CH₃ torsion in 2-bromopropionitrile: the A–E splitting

The CH₃ group of 2-bromopropionitrile (SMILES CC(Br)C#N) turns about its C–C bond. In cm⁻¹, on 2π-periodic functions,

H = −5.3 d²/dφ² + V, V = 1439(1 − cos 3φ)/2 + 13(1 − cos 6φ)/2.

V was fitted to MP2/def2-TZVP energies along a relaxed scan, and F = 5.3 comes from the reduced moment of inertia; the rounded numbers define H.

H mixes the waves exp(imφ) only within a class of m modulo 3. Let E_A and E_E be the lowest levels for m ≡ 0 and m ≡ 1, and bound δ = E_E − E_A. All claims are about this model, not about experiment.

Bounds, including derived ones, are rounded outwards (lower ones down, upper ones up). Widths, ratios and the difference of two Ritz values come from the printed numbers.

With c = cos 3φ, V = 732.5 − 719.5c − 13c² ≥ 0. The positive function exp(bc) has local energy Hψ/ψ = V + 47.7(bc − b²(1 − c²)). At b = 2.66 that is 394.9939 − 592.618c + 324.5061c², least at c = 0.913, so by Barta's inequality both levels are at least 124.43.

In plane waves the diagonal is 5.3m² + 726, and m is coupled to m ± 3 by −359.75 and to m ± 6 by −3.25. For E_E keep the 7 waves m = −8, −5, −2, 1, 4, 7, 10, whose diagonal entries are 1065.2, 858.5, 747.2, 731.3, 810.8, 985.7, 1256. The lowest eigenvector of this block is about (0.132, 0.338, 0.544, 0.586, 0.425, 0.211, 0.069), and gives E_E ≤ 132.88.

Since V ≥ 0 and E_E ≤ 132.9, on the omitted waves H − E_E is at least the diagonal matrix 5.3m² − 132.9, which is 508.4 at m = −11, 762.8 at m = 13, 905.9 at m = −14 and 1223.9 at m = 16, and larger beyond. Eliminating them (a Schur complement) therefore takes at most Σₘ H_am H_mb/(5.3m² − 132.9) from the block, as a matrix in a and b. The corners lose 359.75²/508.4 + 3.25²/905.9 = 254.58 at m = −8 and 359.75²/762.8 + 3.25²/1223.9 = 169.67 at m = 10; the off-diagonal entries beside them lose 2.30 and 1.53, and the diagonal loses 0.0208 at m = −5 and 0.0138 at m = 7. With 125.06 subtracted from its diagonal, the lowered block has the positive pivots 685.6, 542.2, 381.2, 262.6, 184.3, 140.8, 1.1. So E_E ≥ 125.06.

Keeping more waves of least |m| in each class gives (fewer than 3 do not bound δ, and are left out):

waves | E_A | E_E | δ | width/final δ | time
3 | ≤ 239.0 | ≤ 243.4 | no bound | – | 2 ms
5 | [51, 150] | [−61, 152] | [−211, 101] | 4.2×10⁸ | 20 ms
7 | [127.02, 132.24] | [125.06, 132.88] | [−8, 6] | 1.9×10⁷ | 30 ms
9 | [129.88, 130.14] | [129.81, 130.21] | [−0.33, 0.33] | 890000 | 50 ms
11 | [129.9874, 129.9953] | [129.985, 130.000] | [−0.011, 0.013] | 32000 | 60 ms
13 | [129.98978, 129.98995] | [129.98974, 129.99007] | [−0.00021, 0.00029] | 680 | 90 ms
15 | [129.9898247, 129.9898269] | [129.9898249, 129.9898299] | [−2.0×10⁻⁶, 5.2×10⁻⁶] | 9.7 | 100 ms
17 | [129.989825174, 129.989825195] | [129.989825908, 129.989825959] | [7.13×10⁻⁷, 7.85×10⁻⁷] | 0.097 | 200 ms
19 | [129.98982517793, 129.98982517806] | [129.98982591696, 129.98982591733] | [7.3890×10⁻⁷, 7.3940×10⁻⁷] | 0.00068 | 200 ms
21 | [129.9898251779466, 129.9898251779473] | [129.9898259170105, 129.9898259170125] | [7.390632×10⁻⁷, 7.390659×10⁻⁷] | 3.7×10⁻⁶ | 200 ms

With 3 waves the omitted floor, 190.8 at |m| = 6, is not above the rounded upper bound 239, so E_A has no Schur bound. Barta's bound misses E_A by 5.6, or 7600000 times δ, and the Schur bound overtakes it with 7 waves. The two levels' brackets separate with 17 waves. The difference of two Ritz values is no bound: with 15 waves it is 3.0×10⁻⁶. For 2-bromopropionitrile the splitting is 22.156 to 22.157 kHz, 1.39×10⁻⁷ of the free rotor's value 5.3 cm⁻¹.

Changing one thing at a time:

change | waves | E_A | δ | lower end/7.390632×10⁻⁷
CD₃ (F = 2.69) | 27 | [93.303, 93.304] | [8.442×10⁻¹¹, 8.443×10⁻¹¹] | 0.000114
CT₃ (F = 1.82) | 33 | [76.996, 76.997] | [9.548×10⁻¹⁴, 9.549×10⁻¹⁴] | 1.29×10⁻⁷
cos 6φ term dropped | 21 | [127.94, 127.95] | [8.10338×10⁻⁷, 8.10339×10⁻⁷] | 1.10
coefficient 1439 lowered to 1200 | 19 | [118.77, 118.78] | [4.303×10⁻⁶, 4.304×10⁻⁶] | 5.82
coefficient 1439 raised to 1700 | 23 | [141.24, 141.25] | [1.251×10⁻⁷, 1.252×10⁻⁷] | 0.169

Without the term in cos 6φ H is Mathieu's operator with q = 1439/47.7 ≈ 30.1677. The deep-well formula 286.2·√(2/π)·q^(3/4)·exp(−4√q) gives 8.449×10⁻⁷, which is 1.04 times the certified 8.10338×10⁻⁷.

Gaps and ratios use the printed bounds unless stated. Intermediate decimals and uncertified values are each rounded from full precision. The final splitting is the row with 21 waves.